Delsarte–Yudin and Cohn–Woo three-point bounds for 36 particles on the sphere S¹³ with the Coulomb repulsion 1/r

N = 36 classical particles lie on the unit sphere in ℝ¹⁴, and r is the chord between two. The energy E sums 1/r over all 630 pairs, and E₀ is its minimum.

Bounds are rounded outwards (lower ones down, upper ones up). The percentages that pairs and triples leave or close come from the printed bounds.

With t = x·y = 1 − r²/2, a pair has f(t) = 1/(2 − 2t)^(1/2). The zonal polynomials of S¹³ are P₁ = t, P₂ = (14t² − 1)/13, P₃ = (16t³ − 3t)/13, P₄ = (96t⁴ − 32t² + 1)/65, … By the addition theorem, each structure factor S_k = 1 + (1/18) Σ_pairs P_k(t) is a sum of squares. For h = Σ c_k P_k,
E = 648 c₀ − 18 h(1) + Σ_pairs (f − h) + 18 Σ_(k≥1) c_k S_k,
so E₀ ≥ 648 c₀ − 18 h(1) if h ≤ f and c₁, c₂, … ≥ 0.

Where should h touch f? The uniform moments are ⟨t^j⟩ = 0, 1/14, 0, 3/224, … If S₁ to S_m vanished, a particle's 35 partners would have Σ t^j = 36⟨t^j⟩ − 1 = −1, 11/7, −1, −29/56, … up to j = m. Rule m, the Gauss or Radau quadrature for these sums, puts w partners at each root t of a polynomial. As f's derivatives are nonnegative, its Hermite interpolant there is an h ≤ f. Each has c_k ≥ 0, and proves E₀ ≥ 18 Σ w f. The last column is the rule's own 1 + Σ w P_(m+1)(t), which no real configuration can make negative. All entries are calculated from the unrounded t and w.
m | polynomial | t (w) | f(t) | lower bound | S_(m+1)
1 | 35t + 1 | −1/35 (35) | 0.6972 | 439.24 | −1.7
2 | (t + 1)(119t − 2) | −1 (1.56), 0.017 (33.44) | 0.5000, 0.7131 | 443.27 | −0.69
3 | 147t² + 91t − 4 | −0.660 (3.48), 0.041 (31.52) | 0.5488, 0.7221 | 444.085 | 1.7
At m = 4, the rule has a root outside (−1, 1). Rule 3 has S₅ = 1.0, S₆ = 0.84, S₇ = 1.0, S₈ = 1.0, S₉ = 1.0, and nothing negative up to k = 16, so by duality those degrees add nothing.

For an explicit h of degree 3, round the nodes to −0.7, −0.7, 0, 0 (doubled where h is tangent). Calculated unrounded and shown to 6 decimals, f's divided differences are
order 0: 0.542326, 0.542326, 0.707107, 0.707107
order 1: 0.159508, 0.235401, 0.353553
order 2: 0.108419, 0.168789
order 3: 0.086243
h = 0.542326 + 0.159508(t + 0.7) + 0.108419(t + 0.7)² + 0.086243(t + 0.7)²t
= 0.707107 + 0.353553t + 0.22916t² + 0.086243t³
= 0.723475 + 0.369724 P₁ + 0.212791 P₂ + 0.070073 P₃.
Here f − h = (t + 0.7)²t² f⁽⁴⁾(ξ)/24 ≥ 0, h(1) = 1.376063 and E₀ ≥ 444.04.

Could real particles follow rule 3? Call its shells A, B. The polynomials ℓ_a = Σ ℓ_ak P_k that are 1 on shell a and 0 on the others are 0.0588 − 1.4256 P₁, 0.9412 + 1.4256 P₁. Sums of their products would be uniform averages, so a pair in shell c, at t, would carry 36 Σ ℓ_ak ℓ_bk P_k(t)/n_k − ℓ_a(1)δ_bc − ℓ_b(1)δ_ac triangles with the other sides a and b, where n_k = 1, 14 counts harmonics. The table uses the unrounded t and ℓ.
ab on c | Gram determinant | count
AA on A | −0.884 | −0.592
AB on A | 0.162 | 3.074
BB on A | 0.558 | 28.444
AA on B | 0.162 | 0.34
AB on B | 0.558 | 3.142
BB on B | 0.995 | 27.376
The count is negative for AA on A. About one particle, each of its B partners would see others at azimuthal cosines −0.663 (×3.142), 0.04 (×27.376), so (from the unrounded values) their structure factors on S¹² would start 0, 0, 0.11, 1.7, 1.06, 0.81.

For three distinct particles x, y, z let u = x·y, v = x·z, p = y·z − uv and q = (1 − u²)(1 − v²). The zonal polynomials of the azimuths about x become Q₀ = 1, Q₁ = p, Q₂ = (13p² − q)/12, Q₃ = (5p³ − pq)/4, Q₄ = (85p⁴ − 30p²q + q²)/56, Q₅ = (323p⁵ − 170p³q + 15pq²)/168, … Averaged over triples, M_k[i, j] = 34⟨u^i v^j Q_k⟩ + ⟨u^(i+j) (1 − u²)^k⟩ is positive semidefinite, by the same addition theorem, and the Gram determinant requires q ≥ p². A semidefinite program adds this up to total degree D, and interval arithmetic verifies its bound.
D | moments | nearest shells t (w) with w > 0.06, uncertified | lower bound | seconds
6 | 22 | −1 (0.2), −0.62 (3.3), 0.02 (22.3), 0.09 (9.3) | 444.143 | 0.09
8 | 40 | −0.77 (2), −0.21 (4.9), 0.06 (27.9), 0.47 (0.1) | 444.333 | 0.3
10 | 66 | −1 (0.3), −0.74 (1.7), −0.32 (1.1), −0.02 (23.8), 0.16 (8.1) | 444.3843 | 0.8
12 | 101 | …, −0.9 (0.3), −0.69 (1.9), −0.14 (2), 0.01 (26.6), 0.22 (4) | 444.4101 | 2.5
14 | 146 | −1 (0.2), −0.71 (2.3), −3×10⁻⁵ (28.9), 0.22 (0.2), 0.24 (3.3) | 444.4119 | 4.8
16 | 203 | −1 (0.2), −0.7 (2.3), 2×10⁻⁵ (28.9), 0.24 (3.6) | 444.4120 | 15

The best of 1000 numerical descents has, numerically, 2 kinds of site (20 + 16). Its pairs lie at t = −0.809 (×20), −0.799 (×16), −0.372 (×8), 0 (×534), 0.171 (×16), 0.309 (×20), 0.314 (×16), where f = 0.5257, 0.5272, 0.6037, 0.7071, 0.7766, 0.8507, 0.8538 (at the unrounded t). Its verified energy gives 444.4120 ≤ E₀ ≤ 444.4733. Random positions average 459.61, so the correlation energy (the amount that the upper bound saves) is 15.14. Pairs alone leave 2.6% of the correlation energy. Triples close 14.9% of that at D = 6, 63.9% at D = 8, 77.1% at D = 10, 83.7% at D = 12, 84.2% at D = 14 and 84.2% at D = 16, leaving 0.40%.

At D = 8 the gain over pairs (uncertified) falls to 50% without M₀, 20% without M₁ and 57% without M₂. It stays above 95% without any one of q ≥ p², M₃ and M₄. At D = 16, S₁ to S₅ are 0, 0.0048, 0.025, 1.9, 0.69 in the relaxed optimum (where 0 means under 10⁻⁴) and 0, 0.0050, 0, 2.0, 0.61 in the trial. On the trial, the certificate's slack comes from M₂ (49%), M₃ (29%), penalized triangles (16%) and smaller terms (6%). No pair's slack can exceed the gap, so interval bounds on it show that a ground state has every r ≥ 0.33.